Overlapping pair projectors on two triangles that share a side

Each site has d states, and Pᵢⱼ projects two sites on the pair state (i,j) = Σₖ|kk⟩/√d. Enclose the lowest eigenvalue E₀ of
  (a) H = −3P₁₂ − 3P₁₃ − 2P₂₃ − 3P₂₄ − 3P₃₄, with d = 4
  (b) H = −4P₁₂ − 4P₁₃ − P₂₃ − 3P₂₄ − 4P₃₄, with d = 5
  (c) H = −4P₁₂ − 4P₁₃ − 3P₂₃ − 4P₂₄ − 4P₃₄, with d = 3

Bounds, including intermediate ones, are rounded outwards (lower ones down, upper ones up). Percentages come from the rounded numbers as printed.

(a) Giving each term its own lowest eigenvalue, E₀ ≥ −14. Two projectors that share a site obey PP′P = P/d², so their ranges overlap by 1/d. Divide each bond's coupling into weights w for its two ends. Around one site, Σ wP is then at most the top eigenvalue of the Gram matrix with diagonal w and other entries √(ww′)/d. That matrix is diagonal plus rank one, so a number λ, no less than any w, is at least that eigenvalue if Σ w/(dλ − (d − 1)w) ≤ 1. Split −H into the left sides of
  3P₁₂ + P₂₃ + 3P₂₄ ≤ 3.89, as 3/6.56 + 1/12.56 + 3/6.56 ≤ 0.9943
  3P₁₃ + P₂₃ + 3P₃₄ ≤ 3.89, as 3/6.56 + 1/12.56 + 3/6.56 ≤ 0.9943
So E₀ ≥ −7.78.

For an upper bound, take a + b with a = (1,2)(3,4), b = (1,3)(2,4). Two such products, drawn together, form loops, and overlap by d^(loops − pairs). Pᵢⱼ multiplies that by 1 if i and j are an odd number of steps apart on a loop, by 1/d if an even number, and by 1/d² if on different loops. So
  ⟨a|H|a⟩ = −(6 + 8/16) = −13/2
  ⟨a|b⟩ = 1/4, ⟨a|H|b⟩ = −(1/4)(12 + 2/4) = −25/8
  ⟨b|H|b⟩ = −(6 + 8/16) = −13/2
and ⟨H⟩ = [−13/2 + 2·(−25/8) − 13/2]/[1 + 2·(1/4) + 1] = −77/10 = −7.7.

Hence −7.78 ≤ E₀ ≤ −7.7, a gap of 1.2% of the trial energy's depth below the spectrum's mean (at −7/8). Numerically (uncertified) E₀ ≈ −7.7604, so the upper bound has 76% of the slack.

(b) Term by term, E₀ ≥ −16. Split −H into the left sides of
  (1/2)P₁₂ + (1/2)P₁₃ ≤ 0.6, as 0.5/1 + 0.5/1 = 1
  (7/2)P₁₂ + (1/2)P₂₃ + 3P₂₄ ≤ 3.99, as 3.5/5.95 + 0.5/17.95 + 3/7.95 ≤ 0.9935
  (7/2)P₁₃ + (1/2)P₂₃ + 4P₃₄ ≤ 4.58, as 3.5/8.9 + 0.5/20.9 + 4/6.9 ≤ 0.9969
So E₀ ≥ −9.17.

For an upper bound, take 2a + b with a = (1,2)(3,4), b = (1,3)(2,4). So
  ⟨a|H|a⟩ = −(8 + 8/25) = −208/25
  ⟨a|b⟩ = 1/5, ⟨a|H|b⟩ = −(1/5)(15 + 1/5) = −76/25
  ⟨b|H|b⟩ = −(7 + 9/25) = −184/25
and ⟨H⟩ = [4·(−208/25) + 4·(−76/25) − 184/25]/[4 + 4·(1/5) + 1] = −264/29 ≤ −9.1034.

Hence −9.17 ≤ E₀ ≤ −9.1034, a gap of 0.79% of the trial energy's depth below the spectrum's mean (at −16/25). Numerically E₀ ≈ −9.1504, so the upper bound has 71% of the slack.

(c) Term by term, E₀ ≥ −19. Split −H into the left sides of
  4P₁₂ + (3/2)P₂₃ + 4P₂₄ ≤ 5.66, as 4/8.98 + 1.5/13.98 + 4/8.98 ≤ 0.9982
  4P₁₃ + (3/2)P₂₃ + 4P₃₄ ≤ 5.66, as 4/8.98 + 1.5/13.98 + 4/8.98 ≤ 0.9982
So E₀ ≥ −11.32.

For an upper bound, take a + b with a = (1,2)(3,4), b = (1,3)(2,4). So
  ⟨a|H|a⟩ = −(8 + 11/9) = −83/9
  ⟨a|b⟩ = 1/3, ⟨a|H|b⟩ = −(1/3)(16 + 3/3) = −17/3
  ⟨b|H|b⟩ = −(8 + 11/9) = −83/9
and ⟨H⟩ = [−83/9 + 2·(−17/3) − 83/9]/[1 + 2·(1/3) + 1] = −67/6 ≤ −11.1666.

Hence −11.32 ≤ E₀ ≤ −11.1666, a gap of 1.7% of the trial energy's depth below the spectrum's mean (at −19/9). Numerically E₀ ≈ −11.3086, so the upper bound has 93% of the slack.